Bounds on the spin states of a dimer of σ-bonded four-orbital ions with five electrons

The cluster has eight orbitals and five electrons, with model parameters in eV:
- ion A: orbitals σ, a, b and c at ε = 0, with a, b and c raised by 0.5; U = 2, J = 0.3
- ion B: orbitals σ, a, b and c at ε = −0.5, with a, b and c raised by 0.5; U = 2, J = 0.3
Each atom has Σ εᵢnᵢ + U Σ nᵢ↑nᵢ↓, plus Kanamori's (U − 5J/2)nᵢnⱼ − 2J Sᵢ·Sⱼ + J(c†ᵢ↑c†ᵢ↓cⱼ↓cⱼ↑ + h.c.) for each pair of its orbitals. The hopping −t Σσ (c†ᵢσ cⱼσ + h.c.) has t = 0.4 for A(σ)–B(σ).

E(S) is this finite model's lowest energy with total spin S, measured from 4.4 eV, the rounded minimum without hopping. Which spin is lowest, and how much of the Hilbert space does a proof need?

Bounds are rounded outwards (lower ones down, upper ones up, after a tiny safety margin that can shift even round values). Differences and percentages come from the printed numbers, and those marked ≤ are rounded up.

Write n(s) for an atom with n electrons and spin s. The atomic multiplets used below are
- A: 1(1/2) at 0.5; 2(1) at 1.6; 2(0) at 2.2; 3(1/2) at 4.874, 5.7 and 6.426
- B: 2(1) at 1.1; 2(0) at 1.7; 3(3/2) at 2.8; 3(1/2) at 3.7; 4(1) at 7.017 and 8.183; 4(0) at 7.617 and 8.783

Sort the states of spin S into classes by the multiplet on each atom. If a state's parts have lengths xₖ, then ⟨H⟩ ≥ Σ fₖxₖ² − 2Σ τₖₗxₖxₗ, where fₖ is class k's atomic energy and τₖₗ, for l < k, is the norm of the hopping between two classes. So this comparison matrix's lowest eigenvalue bounds E(S) from below. H also conserves the parity of the electron count in each of {A(σ), B(σ)}, A(a), A(b), A(c), B(a), B(b) and B(c), so each parity sector can have its own matrix, and E(S) is at least the least of their bounds. Numerically a lowest state lies in (even, even, even, odd, odd, even, odd) for S = 1/2 and (even, even, even, odd, odd, odd, even) for S = 3/2 and 5/2. There the matrix has 13 classes for S = 1/2, eight classes for S = 3/2 and one class for S = 5/2.

class | A B | f | τ to earlier rows, S = 1/2 | τ to earlier rows, S = 3/2 | τ to earlier rows, S = 5/2 | x² at the bound, S = 1/2 | true weight
1 | 2(1) 3(3/2) | 0 | – | – | – | 0.901 | 0.906
2 | 2(0) 3(3/2) | 0.6 | no such state | – | no such state | – | –
3 | 2(1) 3(1/2) | 0.9 | – | – | no such state | 0.006 | 0.003
4 | 2(0) 3(1/2) | 1.5 | – | no such state | no such state | 0.005 | 0.004
5 | 3(1/2) 2(1) | 1.574 | 0.443 to 1, 0.157 to 3, 0.271 to 4 | 0.350 to 1, 0.271 to 2, 0.313 to 3 | no such state | 0.065 | 0.065
6 | 3(1/2) 2(0) | 2.174 | 0.470 to 3, 0.271 to 4 | no such state | no such state | 0.0006 | <10⁻⁵
7 | 3(1/2) 2(1) | 2.4 | – | – | no such state | <10⁻⁵ | <10⁻⁵
8 | 3(1/2) 2(0) | 3 | – | no such state | no such state | <10⁻⁵ | <10⁻⁵
9 | 1(1/2) 4(1) | 3.117 | 0.445 to 1, 0.157 to 3, 0.273 to 4 | 0.352 to 1, 0.273 to 2, 0.315 to 3 | no such state | 0.019 | 0.019
10 | 3(1/2) 2(1) | 3.126 | 0.132 to 1, 0.0466 to 3, 0.0806 to 4 | 0.104 to 1, 0.0806 to 2, 0.0931 to 3 | no such state | 0.002 | 0.002
11 | 1(1/2) 4(0) | 3.717 | 0.472 to 3, 0.273 to 4 | no such state | no such state | 0.0002 | <10⁻⁵
12 | 3(1/2) 2(0) | 3.726 | 0.140 to 3, 0.0806 to 4 | no such state | no such state | 0.00002 | <10⁻⁵
13 | 1(1/2) 4(1) | 4.283 | 0.123 to 1, 0.0436 to 3, 0.0755 to 4 | 0.0975 to 1, 0.0755 to 2, 0.0872 to 3 | no such state | 0.0008 | 0.0008
14 | 1(1/2) 4(0) | 4.883 | 0.131 to 3, 0.0755 to 4 | no such state | no such state | <10⁻⁵ | <10⁻⁵

With their entries unrounded, the matrices' lowest eigenvalues are at least −0.1930, −0.1405 and −0.0001. Next, keep all states below a cut in f. Alone they give an upper bound. Keeping their coupling to the rest, whose own block is replaced by floors from its comparison matrix, gives a lower bound. For S = 1/2 the cuts keep 66, 582 and 940 of 1008 states. The last row is a verified diagonalization, and the others took 4.7 s in all.

method | E(1/2) | E(3/2) | E(5/2)
classes by charge alone | ≥ −0.464 | ≥ −0.500 | ≥ −0.295
classes by multiplet | ≥ −0.193 | ≥ −0.141 | ≥ −0.001
classes by multiplet and parity | ≥ −0.193 | ≥ −0.141 | ≥ −0.001
cut at 1 eV | [−0.193, 0.001] | [−0.141, 0.001] | [−0.001, 0.001]
cut at 3 eV | [−0.192, −0.120] | [−0.141, −0.084] | [−0.001, 0.001]
cut at 6 eV | [−0.192, −0.191] | [−0.141, −0.140] | [−0.001, 0.001]
all states | [−0.1912, −0.1911] | [−0.1405, −0.1404] | [−0.0001, 0.0001]

For S = 1/2 the multiplet bound in the sector shown misses the last row's upper end by 0.0019 eV, or 0.99% of |E(1/2)|, which measures the gain from hopping. Making the true state's couplings between classes all negative changes nothing, so the slack comes from its parts not attaining the norms and floors. The ground state is a doublet, and the quartet is 50.6 to 50.8 meV higher. Given its upper bound, the rows down to classes by multiplet already exclude the other spins shown. Successive intervals from S = 1/2 are in the ratio 1 : 2.77, where a Heisenberg coupling gives 1 : 5/3 and pure double exchange gives equal ones.

With every hopping scaled, the bound by multiplet and parity and a numerical eigenvector give these brackets.

factor | E(1/2) | E(3/2) | E(5/2) | width/|E(1/2)|
0.25 | [−0.01231, −0.01230] | [−0.00779, −0.00778] | [−0.00001, 0.00001] | ≤0.09%
0.5 | [−0.04901, −0.04896] | [−0.03207, −0.03206] | [−0.00001, 0.00001] | 0.10%
1.5 | [−0.425, −0.410] | [−0.33934, −0.33933] | [−0.00001, 0.00001] | 3.7%
2 | [−0.733, −0.686] | [−0.61226, −0.61225] | [−0.08816, −0.08815] | 6.9%